Bose–Hubbard model on the face-centred cubic lattice at fixed chemical potential: moment bootstrap

Each site of the infinite face-centred cubic lattice holds any number of bosons, n = b†b. A site has 12 neighbours.
H = −Σ_⟨ij⟩ (b_i†b_j + h.c.) + 10 Σ n_i(n_i − 1) − 2 Σ n_i.
Bound e, the lowest energy per site over all particle numbers.

Bounds and proved ranges are rounded outwards (lower ends down, upper ends up). Gaps come from the rounded bounds.

For a first lower bound, dropping (b_i − b_j)†(b_i − b_j) ≥ 0 from every bond leaves 10n(n − 1) − 14n on each site. For n = 0, 1, 2, … this convex function starts 0, −14, −8, 18, so e ≥ −14.

Trial states give the upper bounds −7.426 from a mean-field product with ⟨n⟩ = 0.97 and |⟨b⟩| = 0.91; −7.447 from a product of clusters of 4 sites.

The bootstrap works with the moments of a large periodic lattice's ground state, which stays a ground state when averaged over the space group, complex conjugation and the global phase. Let 1 be a neighbour of site 0, and average over the choices. Then
e = −2⟨n⟩ + 10⟨b†²b²⟩ − 12⟨b₀†b₁⟩.
Minimizing this under constraints that the ground state obeys gives a lower bound. For any operators O, the matrix ⟨O†O′⟩ is positive (positivity), and ⟨[H, O]⟩ = 0 (stationarity). As no O can lower the energy, the matrix G(O, O′) = ½⟨O†[H, O′] + O′†[H, O]⟩ is positive too (stability). For example,
G(b, b) = 2⟨n⟩ − 20⟨b†²b²⟩ + 12⟨b₀†b₁⟩
G(b†, b†) = −2 + 38⟨n⟩ + 20⟨b†²b²⟩ − 12⟨b₀†b₁⟩
G(n, n) = 12⟨b₀†b₁⟩
G(b², b²) = −16⟨b†²b²⟩ − 40⟨b†³b³⟩ + 24⟨b₀†²b₀b₁⟩
G(b†b², b†b²) = −18⟨b†²b²⟩ − 58⟨b†³b³⟩ − 20⟨b†⁴b⁴⟩ + 24⟨b₀†²b₀b₁⟩ + 12⟨b₀†³b₀²b₁⟩
G(b†², b†²) = 32 + 304⟨n⟩ + 256⟨b†²b²⟩ + 40⟨b†³b³⟩ − 48⟨b₀†b₁⟩ − 24⟨b₀†²b₀b₁⟩
G(b, b†b²) = −18⟨b†²b²⟩ − 20⟨b†³b³⟩ + 12⟨b₀†²b₀b₁⟩

The first rung is positivity for the operators 1, b₀², b₀³, and b, b† and n on site 0 and its 12 neighbours. Later rungs add stationarity and stability, which grow with the moments in use, and these groups of operators with their adjoints (not counting any that the first rung has):
hops (24 operators): b_i†b_j, n_j on bonds at site 0
cubics (122 operators): b_i, n_i b_i, n_i b_j, b_i†b_j² on the hops' bonds
pairs (49 operators): b_i², b_i b_j there
quartics (73 operators): b_i†²b_i², b_i†²b_i b_j, n_i n_j there
integers: ⟨O†(n₀ − m)(n₀ − m − 1)O′⟩ is positive, for m = 0…3 and O of degree 2 or less
Each dual certificate is checked in interval arithmetic. Its residual is controlled by a priori bounds ⟨b†ᵏbᵏ⟩ ≤ 1.7, 1.2, 1.2, 1.2, … for k = 1, 2, …, which follow from G(bᵏ, bᵏ) ≥ 0.

Each row keeps the earlier constraints. Where there was a choice, the first column shows the gap that each candidate would leave, and the best was taken. Gaps to −7.447 are relative to the size of the best trial state's hopping energy, which is 9.85.
gap if added | added | moments | largest matrix | e ≥ | gap | seconds (other candidates excluded)
– | first rung | 11 | 14 | −14.401 | 71% | 0.04
– | stationarity and stability | 19 | 14 | −14.401 | 71% | 0.04
hops 12%, cubics 10%, pairs 71%, quartics 50%, integers 67%* | cubics | 88 | 74 | −8.456 | 10% | 0.2
hops 5.9%, pairs 9.2%, quartics 6.2%, integers 6.9% | hops | 155 | 74 | −8.030 | 5.9% | 0.4
pairs 5.4%, quartics 3.9%, integers 5.9%* | quartics | 913 | 111 | −7.828 | 3.9% | 12
pairs 3.8%, integers 3.8% | integers | 913 | 111 | −7.825 | 3.8% | 15
– | pairs | 913 | 111 | −7.821 | 3.8% | 13
The last rung has 40 stationarity equations. Its gap is 7.7% without stability, 5.7% without hops, 5.4%* without quartics, 4.4% without cubics and still 3.8% without any one of integers, pairs or stationarity. An asterisk means that the solver stalled short of the optimum, and the entry is the best that was certified with those constraints or some of them.

Some optimal moments of the first and last rungs follow. They are uncertified, and quantities at an optimum use their unrounded values. Extremizing a moment on the last rung, with the energy held below the best trial state's, proves a range for it. A dash marks a first-rung moment that isn't in e, or a range that wasn't calculated.
moment | first rung | last rung | proved range
⟨n⟩ | 1.20 | 0.99 | 0.89 to 1.06
⟨b†²b²⟩ | 0.24 | 0.42 | 0.31 to 0.50
⟨b₀†b₁⟩ | 1.20 | 0.84 | 0.72 to 0.89
⟨n₀n₁⟩ | – | 0.941 | –
⟨b†³b³⟩ | – | 0.084 | –
At the last optimum, G(b, b†b²)² ≤ G(b, b) G(b†b², b†b²) reads 2.43² ≤ 3.59 × 2.97. The bounds leave open whether the density is exactly 1. In all, −7.821 ≤ e ≤ −7.447. Fitted to the last rung's moments, the operator A ≈ b₀ + 0.95n₀b₀ − 0.13 Σ_j b_j + 0.0079n₀ Σ_j b_j − 0.026 Σ_j n_j b_j has ⟨A†A⟩ = 0.00019 before rounding, against 0.99 for its first term alone, so its square is a nearly tight constraint.

With stationarity, stability, cubics, hops and quartics added, at other chemical potentials:
coefficient of Σ n | e ≥ | trial state's e | ⟨n⟩
8 | −0.85 | −0.69 | 0.23 to 0.43
3 | −3.59 | −3.28 | 0.58 to 0.79
−7 | −13.43 | −12.98 | 1.14 to 1.33
−12 | −20.35 | −19.85 | 1.41 to 1.59